Uncertainty principles compared for a Coulomb potential with a 1/r³ core in two dimensions

(a) A particle in two dimensions has H = −∇² + V with V = 1/(2r³) − 12/r (ħ²/2m = 1). E₀ is its lowest energy with angular momentum ℓ = 2. Find which inequalities for the kinetic energy T bound E₀, and how well.
(b) As in (a), with V = 2/r³ − 12/r.
(c) As in (a), with V = 9/r³ − 12/r.

Bounds are rounded outwards (lower ones down, upper ones up). Gaps and percentages come from the rounded numbers as printed.

(a) Writing ψ = r²e^(2iθ)f(r) makes f a radial function in 6 dimensions, with ∇²f = f″ + 5f′/r and weight r⁵.

The radial field r^q has divergence (q + 5)r^(q − 1), so Cauchy–Schwarz gives 4T⟨r^(2q)⟩ ≥ (q + 5)²⟨r^(q − 1)⟩². The power means ⟨r^k⟩^(1/k) grow with k.

Hardy, q = −1. T ≥ 4⟨1/r²⟩, so H ≥ U = −12/r + 4/r² + 1/(2r³), and
  r³(U + 125/16) = 125r³/16 − 12r² + 4r + 1/2 = (125/16)r(r − 4/5)² + (1/2)(r − 1)² ≥ 0
gives E₀ ≥ −125/16 > −7.813.

Coulomb, q = 0. With s = 1/⟨1/r⟩, T ≥ 25/(4s²), while ⟨1/r⟩ = 1/s and ⟨1/r³⟩ ≥ 1/s³. So ⟨H⟩ ≥ F = −12/s + 25/(4s²) + 1/(2s³), and
  s³(F + 65/12) = 65s³/12 − 12s² + 25s/4 + 1/2 = (65/12)s(s − 9/8)² + (3/16)(s − 155/96)² + 551/49152 ≥ 0
gives E₀ ≥ −65/12 > −5.417.

Heisenberg, q = 1. With s = √⟨r²⟩, T ≥ 9/s². But ⟨1/r⟩ ≥ 1/s points the wrong way for −12/r, so the minimum of −12/s + 9/s² + 1/(2s³), about −3.863, is not shown to be a bound. Numerically it lies above E₀.

Upper bound. The mean energy of any trial state is at least E₀. Take f = φ = √r·e^(−12r/5), so that f′/φ = 1/(2r) − 12/5. Averaging over the normalized φ², ⟨rⁿ⁺¹⟩/⟨rⁿ⟩ = 5(n + 7)/24, so ⟨1/r³⟩ = 576/625, ⟨1/r²⟩ = 96/125 and ⟨1/r⟩ = 4/5. Then
  kinetic = ⟨144/25 − 12/(5r) + 1/(4r²)⟩ = 144/25 − 48/25 + 24/125 = 504/125
  potential = ⟨−12/r + 1/(2r³)⟩ = −48/5 + 288/625 = −5712/625
and E₀ ≤ 504/125 − 5712/625 = −3192/625 < −5.107.

So −5.417 ≤ E₀ ≤ −5.107, a gap of 6.1% of the binding energy. Numerically (uncertified) E₀ ≈ −5.1104. On the same scale the lower bounds −7.813 and −5.417 miss it by 53% and 6.0%, and the upper by 0.067%.

(b) Hardy, q = −1. T ≥ 4⟨1/r²⟩, so H ≥ U = −12/r + 4/r² + 2/r³, and
  r³(U + 153/25) = 153r³/25 − 12r² + 4r + 2 = (153/25)r(r − 11/10)² + (183/125)(r − 7/6)² + 27r/2500 + 11/1500 ≥ 0
gives E₀ ≥ −153/25 = −6.12.

Coulomb, q = 0. With s = 1/⟨1/r⟩, T ≥ 25/(4s²), while ⟨1/r⟩ = 1/s and ⟨1/r³⟩ ≥ 1/s³. So ⟨H⟩ ≥ F = −12/s + 25/(4s²) + 2/s³, and
  s³(F + 75/16) = 75s³/16 − 12s² + 25s/4 + 2 = (75/16)s(s − 7/5)² + (9/8)(s − 4/3)² + s/16 ≥ 0
gives E₀ ≥ −75/16 = −4.6875.

Heisenberg, q = 1. With s = √⟨r²⟩, T ≥ 9/s². But ⟨1/r⟩ ≥ 1/s points the wrong way for −12/r, so the minimum of −12/s + 9/s² + 2/s³, about −3.546, is not shown to be a bound. Numerically it lies above E₀.

Upper bound. Take f = φ = r e^(−9r/4), so that f′/φ = 1/r − 9/4. Averaging over the normalized φ², ⟨rⁿ⁺¹⟩/⟨rⁿ⟩ = 2(n + 8)/9, so ⟨1/r³⟩ = 243/560, ⟨1/r²⟩ = 27/56 and ⟨1/r⟩ = 9/14. Then
  kinetic = ⟨81/16 − 9/(2r) + 1/r²⟩ = 81/16 − 81/28 + 27/56 = 297/112
  potential = ⟨−12/r + 2/r³⟩ = −54/7 + 243/280 = −1917/280
and E₀ ≤ 297/112 − 1917/280 = −2349/560 < −4.1946.

So −4.6875 ≤ E₀ ≤ −4.1946, a gap of 12% of the binding energy. Numerically (uncertified) E₀ ≈ −4.20099. On the same scale the lower bounds −6.1200 and −4.6875 miss it by 46% and 12%, and the upper by 0.15%.

(c) Hardy, q = −1. T ≥ 4⟨1/r²⟩, so H ≥ U = −12/r + 4/r² + 9/r³, and
  r³(U + 47/12) = 47r³/12 − 12r² + 4r + 9 = (47/12)r(r − 9/5)² + (21/10)(r − 869/420)² + 839/84000 ≥ 0
gives E₀ ≥ −47/12 > −3.9167.

Coulomb, q = 0. With s = 1/⟨1/r⟩, T ≥ 25/(4s²), while ⟨1/r⟩ = 1/s and ⟨1/r³⟩ ≥ 1/s³. So ⟨H⟩ ≥ F = −12/s + 25/(4s²) + 9/s³, and
  s³(F + 10/3) = 10s³/3 − 12s² + 25s/4 + 9 = (10/3)s(s − 21/10)² + 2(s − 169/80)² + 239/3200 ≥ 0
gives E₀ ≥ −10/3 > −3.3334.

Heisenberg, q = 1. With s = √⟨r²⟩, T ≥ 9/s². But ⟨1/r⟩ ≥ 1/s points the wrong way for −12/r, so the minimum of −12/s + 9/s² + 9/s³, about −2.787, is not shown to be a bound. Numerically it lies above E₀.

Upper bound. Take f = φ = r^(5/2) e^(−2r), so that f′/φ = 5/(2r) − 2. Averaging over the normalized φ², ⟨rⁿ⁺¹⟩/⟨rⁿ⟩ = (n + 11)/4, so ⟨1/r³⟩ = 4/45, ⟨1/r²⟩ = 8/45 and ⟨1/r⟩ = 2/5. Then
  kinetic = ⟨4 − 10/r + 25/(4r²)⟩ = 4 − 4 + 10/9 = 10/9
  potential = ⟨−12/r + 9/r³⟩ = −24/5 + 4/5 = −4
and E₀ ≤ 10/9 − 4 = −26/9 < −2.8888.

So −3.3334 ≤ E₀ ≤ −2.8888, a gap of 18% of the height above the bottom of the well (2.44). Numerically (uncertified) E₀ ≈ −2.89340. On the same scale the lower bounds −3.9167 and −3.3334 miss it by 42% and 18%, and the upper by 0.19%.